Bounds on the spread of a 3bu hole in trans-FNNF

FNNF is a chain F–N–N–F with dihedral angle τ (0° is cis), with its middle bond along z, lying in the yz plane when planar. It has F–N = 1.37 Å, N–N = 1.22 Å, ∠FNN = 106° and τ = 180°. Ĥ is the Coulomb Hamiltonian of 24 electrons (8 more are frozen) in 14 orbitals: 3ag² 3bu² 4ag² 4bu² 5ag² 5bu² 1au² 1bg² 6ag² 6bu² 2au² 7ag² of Hartree–Fock (RHF) in cc-pVDZ, and the lowest 2 of the 4 virtual combinations closest to the STO-3G space. Its rounded integrals define a finite-basis problem, not the continuum one. Energies are in eV, with totals counted from E(RHF) = −307.599 Eh. The Fock levels are 3ag −46.94 (68% on F), 3bu −45.84 (85% on F), 4ag −37.87 (71% on N), 4bu −26.00 (53% on N), 5ag −22.21 (59% on F), 5bu −21.85 (55% on F), 1au −21.25 (63% on F), 1bg −19.83 (96% on F), 6ag −18.77 (91% on F), 6bu −17.54 (63% on F), 2au −14.86 (64% on N), 7ag −14.80 (78% on N), 2bg 3.38 (96% on N) and 7bu 6.81 (52% on N). Percentages are uncertified weights of orbitals on sets of like atoms and, below, of vectors in excitations i → a of the RHF determinant (only the largest are listed).

ψ is the lowest of 857 ¹Ag states (in C₂h). An electron is suddenly removed from 3bu. Bound the probability F(t) that the ion is left less than t above ψ, from k Lanczos steps on the normalized hole state. Their diagonal and off-diagonal elements a_k and b_k are fixed by its first 2k energy moments (ψ comes from an untimed, verified diagonalization). Bounds are rounded outwards. Widths are taken from the printed bounds; other table entries, intermediate steps and diagnostics use unrounded values.

The 3bu spin orbital has occupation 0.9995, and its hole spreads over 4825 ²Bu states with mean a₁ = 45.953, against Koopmans' 45.84. The variance, b₁² = 7.434², is 17% 3ag 6ag → 7bu, 13% 3ag 2au → 2bg and 11% 3ag 7ag → 7bu. By Cantelli, F(38) ≤ 7.434²/(7.434² + 7.953²) ≈ 0.467 and F(62) ≥ 16.047²/(7.434² + 16.047²) > 0.822.

With a₂ = 68.936 and b₂ = 17.477, the orthonormal polynomials at t = 50 are p₁ = 4.047/7.434 = 0.5444 and p₂ = (−18.936×0.5444 − 7.434)/17.477 = −1.0152. So a line at 50 can hold at most 1/(1 + 0.5444² + 1.0152²) < 0.431. It does so when the Lanczos matrix is extended to 3×3 with the diagonal element 50 − 17.477×0.5444/(−1.0152) ≈ 59.4, which gives the rounded weights 0.5450 at 41, 0.4297 at 50 and 0.0252 at 83.2. By the Chebyshev–Markov–Stieltjes inequalities, its weight below t, without and with that line, encloses the true one: F(50) is in [0.544, 0.976]. No gap is needed.

The chain goes on with (a, b) = (79.9, 26.8), (81.0, 35.0), …, and 32 steps take 680 ms. The table bounds F(t), and its last row the most that any cell of a fine partition of the energy axis can hold:
t | k = 1 | k = 2 | k = 4 | k = 8 | k = 16 | k = 32
38 | [0, 0.467] | [0, 0.233] | [0, 0.133] | [0, 0.083] | [0.002, 0.054] | [0.007, 0.025]
42 | [0, 0.780] | [0, 0.696] | [0, 0.673] | [0.002, 0.573] | [0.007, 0.452] | [0.012, 0.366]
44 | [0, 0.936] | [0, 0.934] | [0.039, 0.892] | [0.077, 0.872] | [0.143, 0.849] | [0.264, 0.810]
46 | [0, 1] | [0.121, 0.964] | [0.276, 0.931] | [0.427, 0.903] | [0.570, 0.875] | [0.652, 0.856]
48 | [0.070, 1] | [0.362, 0.971] | [0.487, 0.948] | [0.624, 0.919] | [0.717, 0.892] | [0.780, 0.870]
50 | [0.228, 1] | [0.544, 0.976] | [0.618, 0.960] | [0.719, 0.932] | [0.777, 0.907] | [0.821, 0.884]
54 | [0.539, 1] | [0.731, 0.983] | [0.759, 0.974] | [0.811, 0.954] | [0.838, 0.935] | [0.859, 0.916]
62 | [0.822, 1] | [0.858, 0.997] | [0.881, 0.991] | [0.896, 0.985] | [0.913, 0.977] | [0.931, 0.968]
any one line | ≤ 1 | ≤ 0.95 | ≤ 0.87 | ≤ 0.83 | ≤ 0.79 | ≤ 0.66

Diagonalization (uncertified) finds the main lines 0.066 at 42.10 (7.6% 6ag 6bu² 7ag → 2bg² 7bu), 0.071 at 43.90 (6.8% 3bu hole), 0.091 at 43.99 (8.7% 3bu hole) and 0.12 at 44.23 (12% 3bu hole). The widest interval left, at t = 44, is 0.01 eV from the line at 43.99. No line has half the weight, but 32 steps do not prove it.

For each hole, the same bounds on F at a window's two ends bound the weight in it:
hole | occupation | a₁ | b₁ | k | heaviest Ritz line | window | weight in it
3ag | 0.999 | 46.98 | 7.15 | 32 | 0.662 at 44.90 | 43 to 47 | [0.325, 0.824]
3bu | 1.000 | 45.95 | 7.43 | 32 | 0.499 at 42.42 | 40 to 44 | [0.200, 0.801]
4ag | 0.999 | 37.71 | 6.47 | 32 | 0.562 at 36.93 | 35 to 39 | [0.190, 0.779]
4bu | 0.997 | 26.03 | 6.66 | 32 | 0.601 at 23.41 | 21 to 25 | [0.618, 0.752]
5ag | 0.997 | 22.27 | 6.60 | 32 | 0.823 at 20.14 | 18 to 22 | [0.819, 0.838]
5bu | 0.998 | 21.89 | 6.50 | 32 | 0.413 at 18.76 | 17 to 21 | [0.695, 0.800]
1au | 0.990 | 21.50 | 6.66 | 32 | 0.814 at 19.22 | 17 to 21 | [0.813, 0.816]
1bg | 0.998 | 19.98 | 7.35 | 32 | 0.857 at 17.44 | 15 to 19 | [0.856, 0.858]
6ag | 0.996 | 18.98 | 7.19 | 32 | 0.873 at 16.86 | 15 to 19 | [0.872, 0.874]
6bu | 0.999 | 17.59 | 6.96 | 32 | 0.854 at 15.31 | 13 to 17 | [0.853, 0.855]
2au | 0.959 | 15.61 | 6.20 | 32 | 0.923 at 14.14 | 12 to 16 | [0.922, 0.924]
7ag | 0.996 | 14.69 | 6.09 | 32 | 0.920 at 13.11 | 11 to 15 | [0.919, 0.921]